Order of two Bloch levels at W in a face-centred cubic lattice with space group F4̄3m

A particle in the infinite continuum has H = −∇² + V, with

V = −3 C₁ + C₂
C₁ = cos x cos y cos z
C₂ = sin 3x sin y sin z + cyclic

Lengths are in units of a/2π and energies of (2πħ/a)²/2m, for a cube of side a. Reciprocal vectors G = (h, j, l) have integer entries that are all even or all odd, and |G|² = h² + j² + l².

At Bloch vectors ±k, with k = (1, 1/2, 0), sector A is odd under (x, y, z) → (−z, y, −x) and (−x, −y, z). Sector B is even under (−x, −y, z), and odd under (−z, y, −x). Bound their lowest levels, E_A and E_B, and Δ = E_B − E_A. “+ cyclic” adds the two images, under x → y → z → x, of all the terms before it in its sum.

Bounds are rounded outwards (lower ones down, upper ones up), and each term in a sum's upper bound is rounded up. Percentages, and bounds on Δ for this V, come from the printed numbers.

Term by term V ≥ −(3×1 + 1×3) = −6, and subdividing the cell proves V ≥ v = −3.01.

Sector A has symmetrized waves of kinetic energy 1.25, 3.25, 5.25, …, of which twelve are needed.

function | kinetic energy t | mean square
f₁ = cos x sin(y/2) − sin(y/2) cos z | 1.25 | 1/2
f₂ = cos x sin(3y/2) − sin(3y/2) cos z | 3.25 | 1/2
f₃ = sin 2x cos(y/2) sin z − sin x cos(y/2) sin 2z | 5.25 | 1/4
f₄ = cos 2x sin(y/2) cos z − cos x sin(y/2) cos 2z | 5.25 | 1/4
f₅ = sin 2x cos(3y/2) sin z − sin x cos(3y/2) sin 2z | 7.25 | 1/4
f₆ = cos 2x sin(3y/2) cos z − cos x sin(3y/2) cos 2z | 7.25 | 1/4
f₇ = sin 2x cos(5y/2) sin z − sin x cos(5y/2) sin 2z | 11.25 | 1/4
f₈ = sin 3x cos(y/2) sin 2z − sin 2x cos(y/2) sin 3z | 13.25 | 1/4
f₉ = sin 3x cos(3y/2) sin 2z − sin 2x cos(3y/2) sin 3z | 15.25 | 1/4
f₁₀ = sin 4x cos(y/2) sin z − sin x cos(y/2) sin 4z | 17.25 | 1/4
f₁₁ = sin 2x cos(7y/2) sin z − sin x cos(7y/2) sin 2z | 17.25 | 1/4
f₁₂ = sin 4x cos(3y/2) sin z − sin x cos(3y/2) sin 4z | 19.25 | 1/4

C₁f₁ = (1/4) f₁ − (1/4) f₂ − (1/4) f₄ + (1/4) f₆
C₂f₁ = (1/4) f₃ − (1/4) f₅ + (1/4) f₇ − (1/4) f₈ + (1/4) f₉ + (1/4) f₁₀ − (1/4) f₁₁ − (1/4) f₁₂
Vf₁ = −0.75 f₁ + 0.75 f₂ + 0.25 f₃ + 0.75 f₄ − 0.25 f₅ − 0.75 f₆ + 0.25 f₇ − 0.25 f₈ + 0.25 f₉ + 0.25 f₁₀ − 0.25 f₁₁ − 0.25 f₁₂

So f₁ has energy θ = 1.25 − 0.75 = 0.5, and squared couplings (after normalization) w₂ = 0.75² = 0.5625, w₃ = 0.25²/2 = 0.03125, w₄ = 0.75²/2 = 0.28125, w₅ = 0.25²/2 = 0.03125, w₆ = 0.75²/2 = 0.28125, w₇ = 0.25²/2 = 0.03125, w₈ = 0.25²/2 = 0.03125, w₉ = 0.25²/2 = 0.03125, w₁₀ = 0.25²/2 = 0.03125, w₁₁ = 0.25²/2 = 0.03125 and w₁₂ = 0.25²/2 = 0.03125. W = V − v is nonnegative with mean 2.26 in f₁, so Cauchy–Schwarz gives W ≥ |Wf₁⟩⟨Wf₁|/⟨f₁, Wf₁⟩ (Aronszajn). This rank-one term lifts the lowest level of −∇² + v from −1.76 to at least E, for any E between that and the next level, 0.24, at which Σ w/(t + v − E) ≤ 2.26²/(E + 1.76) − 2.26. At E = −0.31 the left side is 0.5625/0.55 + 0.3125/2.55 + 0.3125/4.55 + 0.03125/8.55 + 0.03125/10.55 + 0.03125/12.55 + 0.0625/14.55 + 0.03125/16.55 ≤ 1.023 + 0.123 + 0.069 + 0.004 + 0.003 + 0.003 + 0.005 + 0.002 = 1.232 and the right is at least 1.262, so E_A ≥ −0.31. V averages 0 in f₂, so f₁ + u f₂ has energy (0.5 + 1.5 u + 3.25 u²)/(1 + u²), and u = −0.25 gives E_A ≤ 0.31.

Sector B starts at t = 1.25, 3.25, 5.25, …, of which twelve are needed.

function | t | mean square
g₁ = cos x cos(y/2) − cos(y/2) cos z | 1.25 | 1/2
g₂ = cos x cos(3y/2) − cos(3y/2) cos z | 3.25 | 1/2
g₃ = cos 2x cos(y/2) cos z − cos x cos(y/2) cos 2z | 5.25 | 1/4
g₄ = sin 2x sin(y/2) sin z − sin x sin(y/2) sin 2z | 5.25 | 1/4
g₅ = cos 2x cos(3y/2) cos z − cos x cos(3y/2) cos 2z | 7.25 | 1/4
g₆ = sin 2x sin(3y/2) sin z − sin x sin(3y/2) sin 2z | 7.25 | 1/4
g₇ = sin 2x sin(5y/2) sin z − sin x sin(5y/2) sin 2z | 11.25 | 1/4
g₈ = sin 3x sin(y/2) sin 2z − sin 2x sin(y/2) sin 3z | 13.25 | 1/4
g₉ = sin 3x sin(3y/2) sin 2z − sin 2x sin(3y/2) sin 3z | 15.25 | 1/4
g₁₀ = sin 4x sin(y/2) sin z − sin x sin(y/2) sin 4z | 17.25 | 1/4
g₁₁ = sin 2x sin(7y/2) sin z − sin x sin(7y/2) sin 2z | 17.25 | 1/4
g₁₂ = sin 4x sin(3y/2) sin z − sin x sin(3y/2) sin 4z | 19.25 | 1/4

C₁g₁ = −(1/4) g₁ − (1/4) g₂ + (1/4) g₃ + (1/4) g₅
C₂g₁ = (1/4) g₄ + (1/4) g₆ + (1/4) g₇ − (1/4) g₈ − (1/4) g₉ + (1/4) g₁₀ + (1/4) g₁₁ + (1/4) g₁₂
Vg₁ = 0.75 g₁ + 0.75 g₂ − 0.75 g₃ + 0.25 g₄ − 0.75 g₅ + 0.25 g₆ + 0.25 g₇ − 0.25 g₈ − 0.25 g₉ + 0.25 g₁₀ + 0.25 g₁₁ + 0.25 g₁₂

Here θ = 1.25 + 0.75 = 2, and w₂ = 0.75² = 0.5625, w₃ = 0.75²/2 = 0.28125, w₄ = 0.25²/2 = 0.03125, w₅ = 0.75²/2 = 0.28125, w₆ = 0.25²/2 = 0.03125, w₇ = 0.25²/2 = 0.03125, w₈ = 0.25²/2 = 0.03125, w₉ = 0.25²/2 = 0.03125, w₁₀ = 0.25²/2 = 0.03125, w₁₁ = 0.25²/2 = 0.03125 and w₁₂ = 0.25²/2 = 0.03125. Now W has mean 3.76, and E = 0.08 lies between −1.76 and 0.24. The sum is 0.5625/0.16 + 0.3125/2.16 + 0.3125/4.16 + 0.03125/8.16 + 0.03125/10.16 + 0.03125/12.16 + 0.0625/14.16 + 0.03125/16.16 ≤ 3.516 + 0.145 + 0.076 + 0.004 + 0.004 + 0.003 + 0.005 + 0.002 = 3.755, against 3.76²/1.84 − 3.76 ≥ 3.923, so E_B ≥ 0.08. V averages 0 in g₂, so g₁ + u g₂ has energy (2 + 1.5 u + 3.25 u²)/(1 + u²), and u = −0.47 gives E_B ≤ 1.65.

So far −0.23 ≤ Δ ≤ 1.96, which leaves the order open. Now let P project on a sector's n functions of least kinetic energy, listed above or not. Ritz's upper bound ignores the rest. Schur's lower bound keeps the couplings to them, but lowers V to −3.01 among them. Aronszajn's lowers W = V + 3.01 ≥ 0 to WP(PWP)⁻¹PW, and also bounds the second level, which Temple's inequality needs.

sector | n | Ritz (upper) | Schur | Aronszajn | Temple | (upper − best lower)/splitting | time
A | 1 | 0.50 | −0.48 | −0.31 | −2.36 | 58% | 4 ms
A | 4 | 0.22 | 0.09 | 0.11 | −0.01 | 7.9% | 4 ms
A | 11 | 0.149 | 0.137 | 0.137 | 0.100 | 0.86% | 4 ms
A | 25 | 0.13969 | 0.13936 | 0.13937 | 0.13728 | 0.023% | 7 ms
A | 56 | 0.1394033 | 0.1393975 | 0.1393976 | 0.1393325 | 0.00041% | 13 ms
B | 1 | 2.00 | −0.07 | 0.08 | no bound | 138% | 3 ms
B | 4 | 1.62 | 1.47 | 1.48 | 1.18 | 10% | 4 ms
B | 11 | 1.547 | 1.526 | 1.527 | 1.415 | 1.4% | 5 ms
B | 25 | 1.53126 | 1.53070 | 1.53071 | 1.52440 | 0.040% | 7 ms
B | 56 | 1.530787 | 1.530775 | 1.530775 | 1.530547 | 0.00086% | 15 ms

Hence 1.3913717 ≤ Δ ≤ 1.3913894, and A is lower. Among all the levels at this k (uncertified), E_A is band 1 and E_B is band 4.

First-order perturbation theory gives Δ = 1.5. Second order gives 0.5 − 0.5625/2 − 0.3125/4 − 0.3125/6 − 0.03125/10 − 0.03125/12 − 0.03125/14 − 0.0625/16 − 0.03125/18 ≈ 0.075 for A, which is provably too low, by about 4.6% of |Δ|. For B it gives 2 − 0.5625/2 − 0.3125/4 − 0.3125/6 − 0.03125/10 − 0.03125/12 − 0.03125/14 − 0.0625/16 − 0.03125/18 ≈ 1.575, which is provably too high, by about 3.2% of |Δ|.

With λV in place of V, second order predicts Δ ≈ 1.5 λ.

λ | predicted | certified Δ
−1 | −1.50 | [−1.40, −1.39]
0.25 | 0.375 | [0.373, 0.374]
0.5 | 0.750 | [0.734, 0.735]
1 | 1.50 | [1.39, 1.40]
2 | 3.00 | [2.38, 2.39]
4 | 6.00 | [3.61, 3.62]